Interstitial ordering on the sodalite net, with a hard core, V₄ and V₅

The infinite sodalite net has sites (2,1,0), (1,2,0), (2,0,1), (0,2,1), (1,0,2), (0,1,2), repeated with periods (2,2,2), (2,−2,2) and (−2,2,2), with metric R² = x² + y² + z². Each site has an occupation n = 0 or 1, and H = Σ V nᵢnⱼ, counting each pair once, with couplings labelled by symmetry class. No two particles may form a pair of class 1, 2 or 3. The particles model guest atoms in the tetrahedral holes of a bcc metal, ignoring any lower symmetry of the host.

class | R² | example | pairs per site
1 | 2 | (2,1,0) to (1,2,0) | 2
2 | 4 | (2,−1,0) to (2,1,0) | 1
3 | 6 | (1,2,0) to (2,0,1) | 4
4 | 8 | (2,1,0) to (0,1,2) | 2
5 | 10 | (−2,1,0) to (1,2,0) | 4

Bound the least energy per site E₀ at each filling θ from 0 to close packing, for (V₄, V₅) = (−3, 2) and (1, 1).

With spatial averages θ = ⟨n⟩ and P = ⟨nᵢnⱼ⟩, the energy per site is E = 2V₄P₄ + 4V₅P₅. An inequality that holds in every state of a small cluster can be averaged over all the cluster's symmetry images. That makes it a linear constraint on these moments in any configuration, periodic or not. Below, a, b, c, … are the values on a cluster's sites, in order, and brackets give the classes of their pairs. Coexisting domains of two structures attain the chord between their points (θ, E). Kanamori's method proves a chord to be E₀ by writing E minus the chord as a sum of nonnegative terms.

For (−3, 2), E = −6P₄ + 8P₅. A search of periodic cells suggests these structures, with moments (θ, P₄, P₅):
I: the empty lattice; (0, 0, 0); E = 0
II: particles only where y ≡ 1 mod 4 (12-site cell); (1/6, 1/6, 0); E = −1
III: particles only at (0,−1,−2), (0,3,−2), (3,−2,0), (−2,1,0), (2,1,0), (2,7,0), (0,−2,1), (2,4,1), (0,1,2), (−1,4,2), (0,7,2), (2,1,4), (0,1,6), with periods (4,0,−4), (2,6,6), (2,−6,6) (72-site cell); (13/72, 1/12, 1/18); E = −1/18

On the pair a (2,1,0), b (0,1,2) [in class 4], L₁ = ⟨b(1−a)⟩ = θ − P₄ ≥ 0.
Chord I–II is exact, as E + 6θ = 6L₁ + 8P₅ ≥ 0.
On the 6-site cluster a (2,0,−1), b (2,−1,0), c (2,1,0), d (1,2,0), e (3,2,0), f (2,0,1) [ab, ac, ad, ae, af, bc, bf, cd, ce, cf, de, df, ef excluded; bd, be in class 5], the integer N = a+b+c+d+e+f has ⟨N⟩ = 6θ and ⟨N²⟩ = 6θ + 4P₅, so (N−1)(N−2) ≥ 0 gives L₂ = 1 − 6θ + 2P₅ ≥ 0.
On a cluster of 24 sites, optimized weights (not listed), checked on all 2,853 allowed states, give L₃ = 2 − 7θ − 3P₄ − 5P₅ ≥ 0.
Chord II–III is not proved: E − (68θ − 13) = 9L₂ + 2L₃ ≥ 0 falls 2/3 short.
On a (0,−1,−2), b (−1,0,−2), c (1,0,−2), d (3,0,−2), e (0,1,−2), f (0,−2,−1), g (2,0,−1), k (0,2,−1), l (−1,−2,0), m (1,−2,0), o (3,−2,0), p (2,−1,0), r (2,1,0), s (−1,2,0), t (1,2,0), u (3,2,0), v (0,−2,1), w (2,0,1), β (0,2,1), γ (0,−1,2), ζ (−1,0,2), η (1,0,2), κ (3,0,2), ξ (0,1,2), add these lines, whose means follow the arrows:
  a + e + f + k + v + β + γ + ξ − 2(d + o + u + κ) − 4(c + m + t + η) − 6(g + p + r + w) → −40θ
  2(cm + ct + mη + tη) + do + du + oκ + uκ − (ap + bl + bs + er + fg + gk + lζ + pγ + rξ + sζ + vw + wβ) → 0, in class 4
  3(dw + gκ + or + pu) + 2(cw + gη + mr + pt) − (ak + av + ef + eβ + fγ + kξ + vξ + βγ) − 2(ad + de + fo + ku + ov + uβ + γκ + κξ) → −4P₅
  co + cu + dm + dt + mκ + oη + tκ + uη − (ar + ep + fw + gv + gβ + kw + pξ + rγ) → 0, in a further class 6, with R² = 12
  ao + bp + br + df + dk + eu + gl + gs + lw + oγ + pζ + rζ + sw + uξ + vκ + βκ − (as + aw + bv + bβ + el + ew + fr + fζ + gγ + gξ + kp + kζ + lξ + pβ + rv + sγ) → 0, in a further class 7, with R² = 14
Over 2,853 allowed states the least sum is −8, so L₄ = 2 − 10θ − P₅ ≥ 0.
Also 5/26 − θ = (1/26)L₂ + (1/13)L₄, so close packing lies between 13/72 and 5/26.

A linear program at fixed θ also bounds E₀, starting from the range that the one-site moment leaves each term alone (Fréchet's inequalities). The table gives its bound at the θ of II and III as larger clusters are admitted, and the worst gap there, relative to |E| = 1 of II.

θ | 1/6 | 13/72 | gap
each term alone (Fréchet) | −1 | −13/12 | 103%
plus L on ≤ 6 sites | −1 | −3/4 | 69%
plus L on ≤ 24 sites | −1 | −13/18 | 67%

For (1, 1), E = 2P₄ + 4P₅. The candidates are:
I: θ = 0, E = 0
IV: particles only at (0,1,2), with periods (2,2,2), (2,−2,2), (−2,2,2) (6-site cell); (1/6, 0, 0); E = 0
III: θ = 13/72, E = 7/18

Chord I–IV is exact, as E = 2P₄ + 4P₅ ≥ 0.
On a cluster of 24 sites, optimized weights (not listed), checked on all 2,853 allowed states, give L₅ = 25 − 146θ + 12P₄ + 26P₅ ≥ 0.
Chord IV–III is not proved: E − (28θ − 191/39) = (1/78)L₂ + (14/39)L₄ + (1/6)L₅ ≥ 0 falls 3/13 short.
At θ = 13/72 the linear program's bound, with Fréchet's inequalities always kept, drops from 49/234 to 1/6 without L₅. No other single L matters there.

The searches whose results were kept took 2 s.